An infinite octahedral (1T) layer of CaBr₂, with a cell of 8.1 bohr and model ions

The sheet has two axes of 8.1 bohr at 120°, and each cell holds Ca at (0, 0, 0) and Br at ±(1/3, 2/3, 3), given as two fractions of those axes and a height z in bohr. The atoms are clamped model ions, with Z = 2, r_c = 1.75 for Ca, and Z = 7, r_c = 0.8 for Br. They repel as point charges, and attract an electron by −Z[erf(2r/r_c + 2) + erf(2r/r_c − 2)]/2r. Electrons, N = 16 per cell, move in all of three-dimensional space with kinetic energy p²/2 and repulsion 1/r (atomic units). Bound the ground-state energy per cell, e, in the limit of large periodic supercells. Then do the same for a second geometry (sheet of corner-sharing squares), with N = 16. That sheet has two perpendicular axes of 10.4 bohr, and each cell holds Ca at (0, 0, 0) and Br at (1/2, 0, 0), (0, 1/2, 0), given as two fractions of those axes and a height z in bohr.

Bounds are rounded outwards (lower ones down, upper ones up). Gaps, percentages and bounds on energy differences come from the printed numbers.

From below. Replace the repulsion by erf(r/s)/r with s = 1.4, which is smaller and has a positive Fourier transform. Its energy then lies above its tangent at any reference charge (Onsager). Neutralize each ion by Gaussian clouds ∝ exp(−r²/w²), with the charges Ca 2 (w = 3.8); Br 7 (w = 1.6). The electrons become independent, and a cloud of charge q adds q erf(r/√(w² + s²))/r to its ion's potential, which makes it short-ranged:

r | 0.4 | 0.8 | 2 | 3 | 4
Ca | 0.48 | 0.39 | −0.14 | −0.18 | −0.081
Br | 2.3 | −0.83 | −0.64 | −0.11 | −0.014

The constants per cell are −N/(s√π) = −6.448 for the electrons' self-energy, −21.186 for the clouds', and 1.148 from the leftover repulsions Σqq′ erfc(d/√(w² + w′² + s²))/d between sites at distance d. They come from these pairs, at unrounded d:

pair | d | number per cell | energy
Ca–Br | 5.556 | 6 | 1.076
Br–Br | 7.607 | 3 | 0.001
Ca–Ca | 8.100 | 3 | 0.058
Ca–Br | 9.822 | 6 | 0.012
others | – | – | 0.001

Neumann walls can only lower the levels, so cut space at a centred slab of thickness 16. Outside it the potential exceeds −0.0028, so nothing there lies below the Fermi level, −0.208. Each screened ion's potential is negative from the walls on, so adding its mirror images lowers the potential inside and makes it periodic. Those bands are certified with 1988 cosine and plane waves, where a Schur complement for the others costs 0.079, and on 64 k-points, where concavity in k costs 0.033. With both allowances they sum to at least −5.687, and the occupied ones, with all but the farthest waves' part of that complement, are:

band | near k = 0 | sampled range | electrons | energy
1 | −0.726 | −0.726 to −0.720 | 2 | −1.445
2 | −0.720 | −0.720 to −0.719 | 2 | −1.439
3 | −0.254 | −0.264 to −0.253 | 2 | −0.514
4 | −0.217 | −0.256 to −0.217 | 2 | −0.492
5 | −0.216 | −0.245 to −0.216 | 2 | −0.463
6 | −0.211 | −0.231 to −0.211 | 2 | −0.446
7 | −0.210 | −0.219 to −0.210 | 2 | −0.430
8 | −0.209 | −0.213 to −0.208 | 2 | −0.421
The energies total −5.650. Concavity, the farthest waves and rounding take off another 0.037.

From above. Take Bloch orbitals that vanish on the walls (1867 waves, periodic parts frozen around each of 25 k-points). Confining the electric field to the slab can only raise its energy (Thomson), which bounds the electrostatics by an Ewald sum over mirror images, whose cores only repel. The freezing damps exchange at separation r by no more than a factor 1 − (r/19)², and what lies beyond is negative and dropped.

trial state | kinetic | ions and Hartree ≤ | exchange ≤ | e ≤ | time
unpolarized | 8.942 | −31.008 | −5.141 | −27.20 | 27 s

The lower bound depends on the clouds as follows, each with its own s. The sums list the three constants in the order above, and gaps are relative to the trial state's exchange energy.

clouds | s | constants + bands | e ≥ | gap to −27.20, over 5.141 | time
points (w = 0) | 2.3 | −3.925 − 25.021 + 0.010 − 6.770 | −35.71 | 166% | 18 s
Ca 2 (w = 3.8); Br 7 (w = 1.6) | 1.4 | −6.448 − 21.186 + 1.148 − 5.687 | −32.18 | 97% | 14 s

At fixed clouds, s trades two losses, measured here in the best trial state: the dropped repulsion erfc(r/s)/r, mirror images included, and the energy of the density's fluctuations about its mean.

s | dropped repulsion | fluctuations | constants + bands | e ≥
0.63 | 0.436 | 9.57 | −14.329 − 23.957 + 0.960 − 1.305 | −38.64
0.98 | 1.05 | 4.86 | −9.211 − 22.836 + 1.027 − 2.463 | −33.49
1.4 | 2.09 | 2.61 | −6.448 − 21.186 + 1.148 − 5.687 | −32.18
1.8 | 3.30 | 1.61 | −5.015 − 19.521 + 1.309 − 9.532 | −32.76
2.1 | 4.29 | 1.18 | −4.299 − 18.302 + 1.464 − 12.561 | −33.70

The walls can also be moved in. The spreads are the electrons' uncertified rms z.

slab | potential outside ≥ | e ≥ (Neumann) | spread | e ≤ (Dirichlet) | spread
12 | −0.13 | −32.35 | 3.20 | −26.98 | 3.05
14 | −0.019 | −32.20 | 3.15 | −27.17 | 3.12
16 | −0.0028 | −32.18 | 3.13 | −27.20 | 3.14

So −32.18 ≤ e ≤ −27.20, a gap of 0.311 per electron. Per cell it is 97% of the trial exchange energy and 18% of the upper bound's size. Narrowing the slab to 12 costs 0.17 below and 0.22 above. At s = 1.4 the two losses make up 42.0% and 52.4% of the gap, and the band sum's allowances 2.2%, which leaves 3.4% for the rest.

The second sheet. With s = 1.5 and the clouds Ca 2 (w = 3.7); Br 7 (w = 1.6), the pair terms include 0.940 from 4 Ca–Br at 5.200, 0.003 from 4 Br–Br at 7.354, 0.005 from 2 Ca–Ca at 10.40 and 0.001 from 8 Ca–Br at 11.63. In a slab of 10, the floor outside is −0.035 and the bands fill to −0.228:

band | parity | near k = 0 | sampled range | electrons | energy
1 | even in z | −0.778 | −0.778 to −0.775 | 2 | −1.553
2 | even in z | −0.772 | −0.775 to −0.772 | 2 | −1.547
3 | even in z | −0.299 | −0.316 to −0.299 | 2 | −0.610
4 | even in z | −0.296 | −0.296 to −0.272 | 2 | −0.569
5 | even in z | −0.245 | −0.270 to −0.245 | 2 | −0.516
6 | odd in z | −0.260 | −0.260 to −0.252 | 2 | −0.511
7 | odd in z | −0.245 | −0.251 to −0.245 | 2 | −0.498
8 | even in z | −0.241 | −0.245 to −0.228 | 2 | −0.477
The energies total −6.281. Concavity, the farthest waves and rounding take off another 0.043.

trial state | kinetic | ions and Hartree ≤ | exchange ≤ | e ≤ | time
unpolarized | 9.030 | −31.030 | −5.146 | −27.14 | 12 s

clouds | s | constants + bands | e ≥ | gap to −27.14, over 5.146 | time
points (w = 0) | 2.2 | −4.103 − 26.158 + 0.009 − 5.401 | −35.66 | 166% | 15 s
Ca 2 (w = 3.7); Br 7 (w = 1.6) | 1.5 | −6.018 − 20.781 + 0.949 − 6.324 | −32.18 | 98% | 14 s

s | dropped repulsion | fluctuations | constants + bands | e ≥
0.68 | 0.511 | 8.57 | −13.275 − 23.829 + 0.781 − 1.543 | −37.87
1 | 1.10 | 4.70 | −9.027 − 22.774 + 0.831 − 2.454 | −33.43
1.5 | 2.39 | 2.29 | −6.018 − 20.781 + 0.949 − 6.324 | −32.18
1.9 | 3.64 | 1.45 | −4.751 − 19.118 + 1.085 − 10.230 | −33.02
2.2 | 4.63 | 1.08 | −4.103 − 17.917 + 1.214 − 13.224 | −34.03

slab | potential outside ≥ | e ≥ (Neumann) | spread | e ≤ (Dirichlet) | spread
6 | −0.45 | −34.36 | some at the floor | −26.50 | 1.08
8 | −0.12 | −32.25 | 1.22 | −27.04 | 1.21
10 | −0.035 | −32.18 | 1.20 | −27.14 | 1.27

So −32.18 ≤ e ≤ −27.14, a gap of 0.315 per electron. Per formula unit, the second energy minus the first lies between −4.98 and 5.04, though the upper bounds alone differ by 0.06.